LiHe⁴⁺ at a bond length of 1.5, lowest π state: bounding the mean distance from the nucleus of charge 3 from both sides by a moment bootstrap

An electron moves around two fixed nuclei on the z axis: A, of charge 3, at z = −0.75, and B, of charge 2, at z = 0.75. Its distances are a from A and b from B. E is the lowest level with angular momentum 1 about the z axis. In atomic units, without the constant Coulomb energy between A and B,
  H = −∇²/2 + V, with V = −3/a − 2/b.
Take it as known from a trial state that E ≤ −2.28495. The trial state's other means are not bounds, however. The task is to bound the mean distance from the nucleus of charge 3 in the exact state, without a basis set.

Use the prolate spheroidal coordinates λ = 2(a + b)/3 and μ = 2(a − b)/3, and let p = λ² − μ², so that λ ≥ 1, −1 ≤ μ ≤ 1 and V = 4μ/(3p) − 20λ/(3p). The lowest state is unique and has no nodes beyond those that its symmetry forces, so it is χ times a function of λ and μ, where χ = x + iy. As ∇²χ = 0, ∇²(χf) = χΔf, where Δf = ∇²f + 2∇χ·∇f/χ. Then
  |∇λ|² = 16(λ² − 1)/(9p), |∇μ|² = 16(1 − μ²)/(9p), ∇λ·∇μ = 0, Δλ = 64λ/(9p), Δμ = −64μ/(9p).
The quantity to bound is the mean of O = 3λ/4 + 3μ/4. In the trial state, which comes from a large variational calculation, this mean is about 1.463 (computed).

Let ψ be the lowest state, ⟨X⟩ the mean of X with weight |ψ|², and g = ∇ ln(ψ/χ). For any function f, ⟨f(H − E)⟩ = 0, which after integrating by parts reads
  ⟨f|g|²/2 + f(V − E) − Δf/4⟩ = 0.
For any vector field Y, integrating by parts gives
  ⟨Y·g + div Y/2⟩ = 0,
where div includes the weight |χ|², so that div(h∇v) = ∇h·∇v + hΔv. Here Y and ∇f must stay bounded near the charges, have no jumps, and grow at most like a power, so that no boundary term is left. The bootstrap keeps a few of these identities, forgets that they come from a wave function, and allows any probability distribution of the configuration and of g that satisfies them. The bound is the most extreme mean of any allowed distribution. An identity that this distribution already satisfies can't improve it alone. One that it violates may not either, if other distributions tie with it. To prove a bound, add the identities with multipliers, so that f and Y become sums. Completing the square in g gives
  ⟨f(V − E) − Δf/4 + div Y/2 − |Y|²/(2f)⟩ ≤ 0, provided that f ≥ 0.
As f ≥ 0, this stays true with E raised to −2.28495. Call the function in these brackets U. Then if O + U ≥ C everywhere, ⟨O⟩ ≥ C, and if O − U ≤ C everywhere, ⟨O⟩ ≤ C. “Proved” means that this was verified rigorously for all configurations by Bernstein subdivision. Proved bounds are rounded outwards. Limits are for ε → 0⁺, and a vanishing probability can still add to a mean that is large there. The distributions are rounded, so they meet even the kept identities only to within about 3% of their terms.

Each round scans a list of 26 simple identities for single additions, taking each f with its matching Y. It also looks for groups, by adding all the identities up to some degree and, if they gain, dropping the least useful in turn. It sets aside additions that gain too little, are numerically doubtful, or would bring more than 6 new identities or 14 in all. Of the rest it keeps the one with the largest estimate of ln(old gap/new gap)/(n + 1), even if another has a better bound. Here n is the number of identities added, and the gap is to the trial state's mean of O. Any other additions shown are picked afterwards, and only if their bounds are worse and don't nearly tie. The tests on the distributions also come afterwards, and play no part in the choice.

First the lower bound. Start with (1) and (2):
  (1) f = 1: ⟨|g|²⟩/2 + 4⟨μ/p⟩/3 − 20⟨λ/p⟩/3 − E = 0.
  (2) Y = ∇λ: ⟨∇λ·g⟩ + 32⟨λ/p⟩/9 = 0.
With f = 0.03 and Y = 0.1∇λ, ⟨O⟩ ≥ 0.23 is proved.

Round 1. Some of the candidate identities:
  (3) f = λ: ⟨λ|g|²⟩/2 − 16⟨λ/p⟩/9 − 20⟨λ²/p⟩/3 + 4⟨λμ/p⟩/3 − E⟨λ⟩ = 0.
  (4) Y = λ∇λ: ⟨λ∇λ·g⟩ + 40⟨λ²/p⟩/9 − 8⟨1/p⟩/9 = 0.
  (5) Y = ∇μ: ⟨∇μ·g⟩ − 32⟨μ/p⟩/9 = 0.
  (6) Y = μ∇μ: ⟨μ∇μ·g⟩ + 8⟨1/p⟩/9 − 40⟨μ²/p⟩/9 = 0.
  (7) Y = λ∇μ: ⟨λ∇μ·g⟩ − 32⟨λμ/p⟩/9 = 0.
  (8) f = μ: ⟨μ|g|²⟩/2 + 16⟨μ/p⟩/9 − 20⟨λμ/p⟩/3 + 4⟨μ²/p⟩/3 − E⟨μ⟩ = 0.
  (9) Y = μ∇λ: ⟨μ∇λ·g⟩ + 32⟨λμ/p⟩/9 = 0.
Adding identities to those kept so far would give (computed):
  (3) and (4): ⟨O⟩ ≥ 0.29
  (5): ⟨O⟩ ≥ 0.53
  (6) and (7): ⟨O⟩ ≥ 1.03
  (6): ⟨O⟩ ≥ 0.75
  (8) and (9): ⟨O⟩ ≥ 0.28
  (7): ⟨O⟩ ≥ 0.76
Keep (6) and (7). With f = 1.36 and Y = 2.3∇λ + (0.6λ − 0.6μ)∇μ, ⟨O⟩ ≥ 1.02 is proved.
The allowed distribution with the smallest ⟨O⟩ is about this one (computed), which no wave function has:
  probability 0.931 at λ = 1.77, μ = −0.5 (0.95 from A), with g = −1.69∇λ − ∇μ
  probability 0.069 at λ = 1.63, μ = 1 (on the axis, 0.47 from B), with g = −1.69∇λ − 0.28∇μ

Round 2. Some of the candidate identities, tested on this distribution with E = −2.28495:
  (10) Y = μ²∇λ: ⟨μ²∇λ·g⟩ + 32⟨λμ²/p⟩/9 = 0.
    Here the left side is −0.725 + 0.749 ≈ 0.024.
  (11) f = μ²: ⟨μ²|g|²⟩/2 − 8⟨1/p⟩/9 + 40⟨μ²/p⟩/9 − 20⟨λμ²/p⟩/3 + 4⟨μ³/p⟩/3 − E⟨μ²⟩ = 0.
    Here the left side is 0.67 − 0.32 + 0.54 − 1.41 + 0.002 + 0.69 ≈ 0.17.
  (8) as above.
    Here the left side is −0.81 − 0.21 + 1.45 + 0.16 − 0.91 ≈ −0.32.
  (9) as above.
    Here the left side is 0.827 − 0.775 ≈ 0.052.
  (3) as above.
    Here the left side is 3.76 − 1.14 − 7.48 − 0.29 + 4.02 ≈ −1.13.
  (4) as above.
    Here the left side is −4.00 + 4.99 − 0.32 ≈ 0.67.
  (12) f = λ²: ⟨λ²|g|²⟩/2 + 8⟨1/p⟩/9 − 40⟨λ²/p⟩/9 − 20⟨λ³/p⟩/3 + 4⟨λ²μ/p⟩/3 − E⟨λ²⟩ = 0.
    Here the left side is 6.6 + 0.3 − 5.0 − 13.1 − 0.5 + 7.1 ≈ −4.6.
  (13) Y = λ²∇λ: ⟨λ²∇λ·g⟩ + 16⟨λ³/p⟩/3 − 16⟨λ/p⟩/9 = 0.
    Here the left side is −7.0 + 10.5 − 1.1 ≈ 2.4.
Adding identities to those kept so far would give (computed):
  (10): no gain (meaning under about 1% of what is left to gain)
  (10) and (11): ⟨O⟩ ≥ 1.09
  (3), (4), (8) and (9): ⟨O⟩ ≥ 1.28
  (12) and (13): no gain
Keep (3), (4), (8) and (9). Leaving one of them out would give, for example (computed):
  (3), (4) and (8) alone: ⟨O⟩ ≥ 1.16
  (3), (8) and (9) alone: ⟨O⟩ ≥ 1.16
With f = 1.76 + 0.303λ − 0.88μ and Y = (2.64 + 0.7λ − 1.2μ)∇λ + (0.7λ − 1.4μ)∇μ, ⟨O⟩ ≥ 1.281 is proved.
The allowed distribution with the smallest ⟨O⟩ is about this one (computed), which no wave function has:
  probability 0.589 at λ = 1.82, μ = −0.59 (0.92 from A), with g = −1.63∇λ − 0.742∇μ
  probability 0.38 at λ = 1.65, μ = 0.28 (1.0 from B), with g = −1.72∇λ − 0.38∇μ
  probability 0.031 at λ = 2.4, μ = 1 (on the axis, 1.1 from B), with g = −1.94∇λ − 0.17∇μ
  probability 0.15ε at λ = 1/ε + 1, μ = 1 (far away, on the axis, on the side of B), with g = −2.31∇λ − 2.31∇μ

Round 3. Some of the candidate identities, tested on this distribution with E = −2.28495:
  (11) as above.
    Here the left side is 0.56 − 0.31 + 0.39 − 1.07 − 0.04 + 0.61 ≈ 0.14.
  (10) as above.
    Here the left side is −0.630 + 0.569 ≈ −0.061.
  (12) as above.
    Here the left side tends to +∞.
  (13) as above.
    Here the left side tends to −∞.
  (5) as above.
    Here the left side is −0.260 + 0.251 ≈ −0.009.
  (14) Y = λ²∇μ: ⟨λ²∇μ·g⟩ − 32⟨λ²μ/p⟩/9 = 0.
    Here the left side is −0.810 + 0.858 ≈ 0.048.
Adding identities to those kept so far would give (computed):
  (10) and (11): ⟨O⟩ ≥ 1.288
  (10): no gain
  (12) and (13): ⟨O⟩ ≥ 1.378
  (5): ⟨O⟩ ≥ 1.293
  (14): no gain
Keep (12) and (13). With f = 3.286 − 0.03λ − 1.1μ + 0.014λ² and Y = (4.35 + 0.5λ − 1.6μ − 0.02λ²)∇λ + (0.9λ − 1.96μ)∇μ, ⟨O⟩ ≥ 1.375 is proved.
The allowed distribution with the smallest ⟨O⟩ is about this one (computed), which no wave function has:
  probability 0.386 at λ = 2.8, μ = −0.31 (1.9 from A), with g = −1.67∇λ − 0.856∇μ
  probability 0.35 at λ = 1.59, μ = 0.27 (0.99 from B), with g = −1.57∇λ − 0.3∇μ
  probability 0.16 at λ = 1.5, μ = −0.63 (0.65 from A), with g = −1.53∇λ − 0.652∇μ
  probability 0.1 at λ = 1.57, μ = −0.56 (0.76 from A), with g = −1.54∇λ − 0.645∇μ
  probability 0.004 at λ = 1.1, μ = −1 (on the axis, 0.075 from A), with g = −1.48∇λ − 0.675∇μ
  probability 0.0098ε² at λ = 1/ε + 1, μ = 0 (far away, in the midplane), with g = 1.43∇λ

Round 4. Some of the candidate identities, tested on this distribution with E = −2.28495:
  (5) as above.
    Here the left side is −0.236 + 0.272 ≈ 0.036.
  (15) Y = λμ∇λ: ⟨λμ∇λ·g⟩ + 40⟨λ²μ/p⟩/9 − 8⟨μ/p⟩/9 = 0.
    Here the left side is 1.07 − 1.04 + 0.07 ≈ 0.10.
  (11) as above.
    Here the left side is 0.273 − 0.306 + 0.369 − 0.835 − 0.063 + 0.369 ≈ −0.193.
  (10) as above.
    Here the left side is −0.327 + 0.445 ≈ 0.118.
  (16) Y = μ²∇μ: ⟨μ²∇μ·g⟩ + 16⟨μ/p⟩/9 − 16⟨μ³/p⟩/3 = 0.
    Here the left side is −0.047 − 0.136 + 0.253 ≈ 0.070.
  (17) f = λμ: ⟨λμ|g|²⟩/2 + 4⟨λμ²/p⟩/3 − 20⟨λ²μ/p⟩/3 − E⟨λμ⟩ = 0.
    Here the left side is −0.93 + 0.17 + 1.56 − 0.98 ≈ −0.18.
Adding identities to those kept so far would give (computed):
  (5): ⟨O⟩ ≥ 1.401
  (5) and (15): ⟨O⟩ ≥ 1.414
  (10) and (11): ⟨O⟩ ≥ 1.384
  (15): ⟨O⟩ ≥ 1.380
  (16): ⟨O⟩ ≥ 1.385
  (15) and (17): ⟨O⟩ ≥ 1.386
Keep (5) and (15). With f = 4.45 − 0.77λ − 1.09μ + 0.05λ² and Y = (5.63 − 0.4λ − μ − 0.009λ² − 0.13λμ)∇λ + (2 − 0.24λ − 1.95μ)∇μ, ⟨O⟩ ≥ 1.412 is proved.

Now the upper bound. Start with (1) and (2).
No bound is found with these alone, so the search first adds (3) and (6).
With f = 1.57 + 0.33λ and Y = 3∇λ − 1.6μ∇μ, ⟨O⟩ ≤ 1.87 is proved.
The allowed distribution with the largest ⟨O⟩ is about this one (computed), which no wave function has:
  probability 0.72 at λ = 2.35, μ = 0.38 (1.5 from B), with g = −1.28∇λ + 0.26∇μ
  probability 0.28 at λ = 1.58, μ = −0.61 (0.73 from A), with g = −1.43∇λ − 0.467∇μ
  probability 0.24ε at λ = 1/ε + 1, μ = 1 (far away, on the axis, on the side of B), with g = 0

Round 1. Some of the candidate identities, tested on this distribution with E = −2.28495:
  (9) as above.
    Here the left side is −0.218 − 0.027 ≈ −0.245.
  (4) as above.
    Here the left side is −4.03 + 4.75 − 0.24 ≈ 0.48.
  (8) as above.
    Here the left side is 0.109 − 0.052 + 0.050 + 0.091 + 0.235 ≈ 0.433.
  (5) as above.
    Here the left side is −0.016 + 0.105 ≈ 0.089.
Adding identities to those kept so far would give (computed):
  (9): ⟨O⟩ ≤ 1.81
  (8) and (9): ⟨O⟩ ≤ 1.78
  (4) and (8): ⟨O⟩ ≤ 1.59
  (5): ⟨O⟩ ≤ 1.84
Keep (4) and (8). Leaving one of them out would give, for example (computed):
  (4) alone: ⟨O⟩ ≤ 1.73
  (8) alone: ⟨O⟩ ≤ 1.79
With f = 0.585 + 0.573λ + 0.25μ and Y = (1.13 + 0.6λ)∇λ − 0.92μ∇μ, ⟨O⟩ ≤ 1.59 is proved.
The allowed distribution with the largest ⟨O⟩ is about this one (computed), which no wave function has:
  probability 0.56 at λ = 1.55, μ = −0.19 (1.0 from A), with g = −1.44∇λ − 0.12∇μ
  probability 0.22 at λ = 2.97, μ = −1 (on the axis, 1.5 from A), with g = −1.43∇λ − 0.452∇μ
  probability 0.22 at λ = 3.25, μ = 1 (on the axis, 1.7 from B), with g = −1.14∇λ + 0.34∇μ

Round 2. Some of the candidate identities, tested on this distribution with E = −2.28495:
  (5) as above.
    Here the left side is −0.049 + 0.178 ≈ 0.129.
  (9) as above.
    Here the left side is 0.275 − 0.279 ≈ −0.004.
  (10) as above.
    Here the left side is −1.04 + 0.61 ≈ −0.43.
  (16) as above.
    Here the left side is −0.0018 − 0.0890 + 0.0360 ≈ −0.0548.
  (12) as above.
    Here the left side is 7.7 + 0.3 − 4.7 − 16.1 − 0.2 + 12.8 ≈ −0.2.
  (13) as above.
    Here the left side is −11.7 + 12.8 − 0.9 ≈ 0.2.
Adding identities to those kept so far would give (computed):
  (5), (9), (10) and (16): ⟨O⟩ ≤ 1.505
  (5): ⟨O⟩ ≤ 1.566
  (12) and (13): ⟨O⟩ ≤ 1.583
Keep (5), (9), (10) and (16). Leaving one of them out would give, for example (computed):
  (5), (9) and (16) alone: ⟨O⟩ ≤ 1.544
  (5), (9) and (10) alone: ⟨O⟩ ≤ 1.530
With f = 1.069 + 1.029λ + 0.95μ and Y = (2 + 1.36λ + 1.1μ − 0.3μ²)∇λ + (1 − 1.29μ − 0.5μ²)∇μ, ⟨O⟩ ≤ 1.507 is proved.
The allowed distribution with the largest ⟨O⟩ is about this one (computed), which no wave function has:
  probability 0.392 at λ = 1.88, μ = 0.43 (1.1 from B), with g = −1.46∇λ − 0.1∇μ
  probability 0.3 at λ = 1.99, μ = −0.63 (1.0 from A), with g = −1.55∇λ − 0.641∇μ
  probability 0.22 at λ = 2.59, μ = −0.27 (1.7 from A), with g = −1.5∇λ − 0.38∇μ
  probability 0.062 at λ = 1, μ = −0.46 (between A and B, 0.41 from A), with g = −1.68∇λ − 0.896∇μ
  probability 0.026 at λ = 2.1, μ = −1 (on the axis, 0.83 from A), with g = −1.52∇λ − 0.785∇μ
  probability 0.12ε at λ = 1/ε + 1, μ = 0 (far away, in the midplane), with g = −1.32∇λ

Round 3. Some of the candidate identities, tested on this distribution with E = −2.28495:
  (17) as above.
    Here the left side is −0.64 + 0.19 + 1.08 − 0.68 ≈ −0.05.
  (15) as above.
    Here the left side is 0.739 − 0.720 + 0.049 ≈ 0.068.
  (18) Y = λμ²∇λ: ⟨λμ²∇λ·g⟩ + 40⟨λ²μ²/p⟩/9 − 8⟨μ²/p⟩/9 = 0.
    Here the left side is −1.05 + 1.22 − 0.07 ≈ 0.10.
  (11) as above.
    Here the left side is 0.413 − 0.285 + 0.363 − 0.974 − 0.037 + 0.564 ≈ 0.044.
Adding identities to those kept so far would give (computed):
  (15) and (17): ⟨O⟩ ≤ 1.491
  (18): no gain
  (11): ⟨O⟩ ≤ 1.503
Keep (15) and (17). Leaving one of them out would give, for example (computed):
  (17) alone: no gain
  (15) alone: no gain
With f = 0.68 + 0.9517λ + 0.645μ + 0.28λμ and Y = (1.4 + 1.23λ + 0.8μ + 0.46λμ − 0.17μ²)∇λ + (0.9 − 0.906μ − 0.53μ²)∇μ, ⟨O⟩ ≤ 1.492 is proved.

Round 4. Some of the candidate identities:
  (19) f = λ³: ⟨λ³|g|²⟩/2 + 8⟨λ/p⟩/3 − 8⟨λ³/p⟩ − 20⟨λ⁴/p⟩/3 + 4⟨λ³μ/p⟩/3 − E⟨λ³⟩ = 0.
  (20) Y = λ³∇λ: ⟨λ³∇λ·g⟩ + 56⟨λ⁴/p⟩/9 − 8⟨λ²/p⟩/3 = 0.
  (21) Y = μ³∇λ: ⟨μ³∇λ·g⟩ + 32⟨λμ³/p⟩/9 = 0.
Adding identities to those kept so far would give (computed):
  (12) and (13): ⟨O⟩ ≤ 1.4803
  (19) and (20): ⟨O⟩ ≤ 1.4794
  (7): ⟨O⟩ ≤ 1.4866
  (21): no gain
Keep (19) and (20). Leaving one of them out would give, for example (computed):
  (19) alone: ⟨O⟩ ≤ 1.4853
With f = 1.9625 + 0.695λ + 0.825μ + 0.23λμ + 0.01872λ³ and Y = (2.956 + λ + μ + 0.4λμ − 0.14μ² + 0.03λ³)∇λ + (1.36 − 1.327μ − 0.66μ²)∇μ, ⟨O⟩ ≤ 1.4799 is proved.

Together, 1.412 ≤ ⟨O⟩ ≤ 1.4799.